A correlation in the repulsive lattice gas on the medial martini lattice

The infinite medial martini lattice has sites A to F in each cell (x,y). The bonds are A–B, A–C, A–E(1,−1), A–F(0,−1), B–C, B–D, B–E, C–D, C–F, D–E, D–F, E–F(−1,0) and their translates, where a bare letter means cell 0. Each site holds n = 0 or 1 particles. The Boltzmann weight has a factor (1/3)^(nᵢnⱼ) for each bond and 5^nᵢ for each site. Bound ⟨nᵢnⱼ⟩ on sites B and E(1,−1), averaged over the lattice's symmetries, in any periodic Gibbs state.

Bounds are rounded outwards (lower ones down, upper ones up), and the gaps between them come from the printed numbers.

Averaging over lattice symmetries keeps a state Gibbs. In a Gibbs state any finite set of free sites has Boltzmann probabilities given its boundary (the Dobrushin–Lanford–Ruelle equations), but the boundary's distribution is unknown. So any quantity's average lies between its least and greatest conditional mean, and terms that average to zero by symmetry may be added to it first. The tables give these conditional means, with one boundary state for each distinct row of means, and in each ⟨X⟩ is the wanted average.

Let site 0 = A be free, with the boundary 1 = B, 2 = C, 3 = E(1,−1), 4 = F(0,−1). Take X = (n₁n₃ + n₂n₄)/2, Y = n₀ and V = (n₃ + n₄)/2. By symmetry ⟨Y⟩ = ⟨V⟩.
boundary | odds 0:1 | X | Y | V | X + (9/16)(Y − V)
0000 | 1:5 | 0 | 5/6 | 0 | 0.469
0001 | 3:5 | 0 | 5/8 | 1/2 | 0.070
0011 | 9:5 | 0 | 5/14 | 1 | −0.362
0100 | 3:5 | 0 | 5/8 | 0 | 0.352
0101 | 9:5 | 1/2 | 5/14 | 1/2 | 0.420
0110 | 9:5 | 0 | 5/14 | 1/2 | −0.080
0111 | 27:5 | 1/2 | 5/32 | 1 | 0.025
1100 | 9:5 | 0 | 5/14 | 0 | 0.201
1101 | 27:5 | 1/2 | 5/32 | 1/2 | 0.307
1111 | 81:5 | 1 | 5/86 | 1 | 647/1376
X is least at 0000, 0001 and four other rows, so ⟨X⟩ ≥ 0. X + (9/16)(Y − V) is greatest at 1111, so ⟨X⟩ ≤ 647/1376.

Let sites 0 = A and 1 = B be free, with the boundary 2 = C, 3 = E(1,−1), 4 = F(0,−1), 5 = D, 6 = E. Take X = n₁n₃, Y = n₀, V = n₃ and W = n₂n₄. By symmetry ⟨Y⟩ = ⟨V⟩ and ⟨X⟩ = ⟨W⟩.
boundary | odds 00:01:10:11 | X | Y | V | W | X + (1/9)(Y − V) − (1/34)(X − W) | X + (7/16)(Y − V) − (1/5)(X − W)
00000 | 3:15:15:25 | 0 | 20/29 | 0 | 0 | 0.077 | 0.302
00001 | 9:15:45:25 | 0 | 35/47 | 0 | 0 | 0.083 | 0.326
00011 | 27:15:135:25 | 0 | 80/101 | 0 | 0 | 0.088 | 35/101
00100 | 9:45:15:25 | 0 | 20/47 | 0 | 0 | 0.047 | 0.186
00101 | 27:45:45:25 | 0 | 35/71 | 0 | 0 | 0.055 | 0.216
00111 | 81:45:135:25 | 0 | 80/143 | 0 | 0 | 0.062 | 0.245
01000 | 9:45:15:25 | 35/47 | 20/47 | 1 | 0 | 0.659 | 0.344
01001 | 27:45:45:25 | 35/71 | 35/71 | 1 | 0 | 0.422 | 0.173
01011 | 81:45:135:25 | 35/143 | 80/143 | 1 | 0 | 0.189 | 0.003
01100 | 27:135:15:25 | 80/101 | 20/101 | 1 | 0 | 0.680 | 0.283
01101 | 81:135:45:25 | 80/143 | 35/143 | 1 | 0 | 0.459 | 0.117
01111 | 243:135:135:25 | 80/269 | 80/269 | 1 | 0 | 0.211 | −0.069
10011 | 243:45:405:25 | 0 | 215/359 | 0 | 0 | 0.067 | 0.262
10100 | 81:135:45:25 | 0 | 35/143 | 0 | 1 | 0.057 | 0.307
10101 | 243:135:135:25 | 0 | 80/269 | 0 | 1 | 0.062 | 0.330
10111 | 729:135:405:25 | 0 | 215/647 | 0 | 1 | 0.066 | 0.345
11011 | 729:135:405:25 | 80/647 | 215/647 | 1 | 0 | 504/10999 | −0.193
11100 | 243:405:45:25 | 215/359 | 35/359 | 1 | 1 | 0.510 | 0.284
11101 | 729:405:135:25 | 215/647 | 80/647 | 1 | 1 | 0.255 | 0.082
11111 | 2187:405:405:25 | 0.1423 | 0.1423 | 1 | 1 | 0.072 | −0.061
X + (1/9)(Y − V) − (1/34)(X − W) is least at 11011, so ⟨X⟩ ≥ 504/10999. X + (7/16)(Y − V) − (1/5)(X − W) is greatest at 00011, so ⟨X⟩ ≤ 35/101.

Let sites 0 = A, 1 = B and 2 = C be free, with the boundary 3 = E(1,−1), 4 = F(0,−1), 5 = D, 6 = E, 7 = F. Take X = (n₁n₃ + n₂n₄)/2, Y = n₀ and V = (n₃ + n₄)/2. By symmetry ⟨Y⟩ = ⟨V⟩.
boundary | X | Y | V | X + (1/5)(Y − V) | X + (9/22)(Y − V)
00000 | 0 | 355/616 | 0 | 0.115 | 0.236
00001 | 0 | 0.628 | 0 | 0.126 | 0.257
00011 | 0 | 0.678 | 0 | 0.136 | 0.277
00101 | 0 | 0.715 | 0 | 0.143 | 0.293
00111 | 0 | 0.75732 | 0 | 0.151 | 0.30981
01000 | 0.3141 | 0.3120 | 1/2 | 0.277 | 0.237
01001 | 0.180 | 0.360 | 1/2 | 0.152 | 0.123
01010 | 0.339 | 0.360 | 1/2 | 0.311 | 0.282
01011 | 0.2062 | 0.4123 | 1/2 | 0.189 | 0.170
01101 | 0.09477 | 0.45589 | 1/2 | 0.0859 | 0.077
01110 | 0.228 | 0.456 | 1/2 | 0.219 | 0.210
01111 | 0.109 | 0.510 | 1/2 | 0.111 | 0.113
11000 | 0.6638 | 0.1313 | 1 | 0.490 | 0.308
11001 | 0.556 | 0.158 | 1 | 0.388 | 0.212
11011 | 0.4559 | 0.1895 | 1 | 0.294 | 0.124
11101 | 0.364 | 0.218 | 1 | 0.208 | 0.044
11111 | 0.2575 | 0.2575 | 1 | 0.109 | −0.046
X + (1/5)(Y − V) is least at 01101, so ⟨X⟩ ≥ 0.0859. X + (9/22)(Y − V) is greatest at 00111, so ⟨X⟩ ≤ 0.3099.

Using every such identity gives a linear program for the boundary states' probabilities. Each row below adds one set of free sites, which replaces any that it contains. Gaps are relative to |⟨nᵢnⱼ⟩|, which is 0.201 at the last row's midpoint.
region added | unknowns | ⟨nᵢnⱼ⟩ ≥ | ⟨nᵢnⱼ⟩ ≤ | gap | time
each single site | 20 | 0.000 | 0.438 | 218% | 0.02 s
B, C | 22 | 0.000 | 0.390 | 194% | 0.02 s
E(1,−1), A | 32 | 0.140 | 0.265 | 62% | 0.02 s
A, B | 64 | 0.145 | 0.249 | 52% | 0.05 s
B, C, D | 56 | 0.145 | 0.249 | 52% | 0.04 s
A, B, C | 44 | 0.145 | 0.242 | 48% | 0.03 s
A, B, C, D | 30 | 0.145 | 0.242 | 48% | 0.02 s
E(1,−1), A, B, C, D | 32 | 0.192 | 0.210 | 9.0% | 0.03 s
F(0,−1), E(1,−1), A, B, C, D | 36 | 0.194 | 0.209 | 7.5% | 0.03 s
B(0,−1), C(0,−1), D(0,−1), F(0,−1), A, B, C | 100 | 0.1986 | 0.2033 | 2.3% | 0.2 s

In row 10, the range is [0.0823, 0.3741] from one region and its own symmetries alone, [0.1892, 0.2105] with identities between single sites and [0.1986, 0.2033] with those between pairs. The largest shifts, in total variation, that each neighbour alone can cause in a site's distribution sum to as much as 4×15/56 ≈ 1.07, so Dobrushin's criterion does not apply. With the weight (1/3)^(nᵢnⱼ) changed to w^(nᵢnⱼ), row 10 gives [0.1209, 0.1327] at w = 1/8, [0.1462, 0.1536] at w = 1/5, [0.2862, 0.2880] at w = 1/2 and [0.4061, 0.4065] at w = 2/3.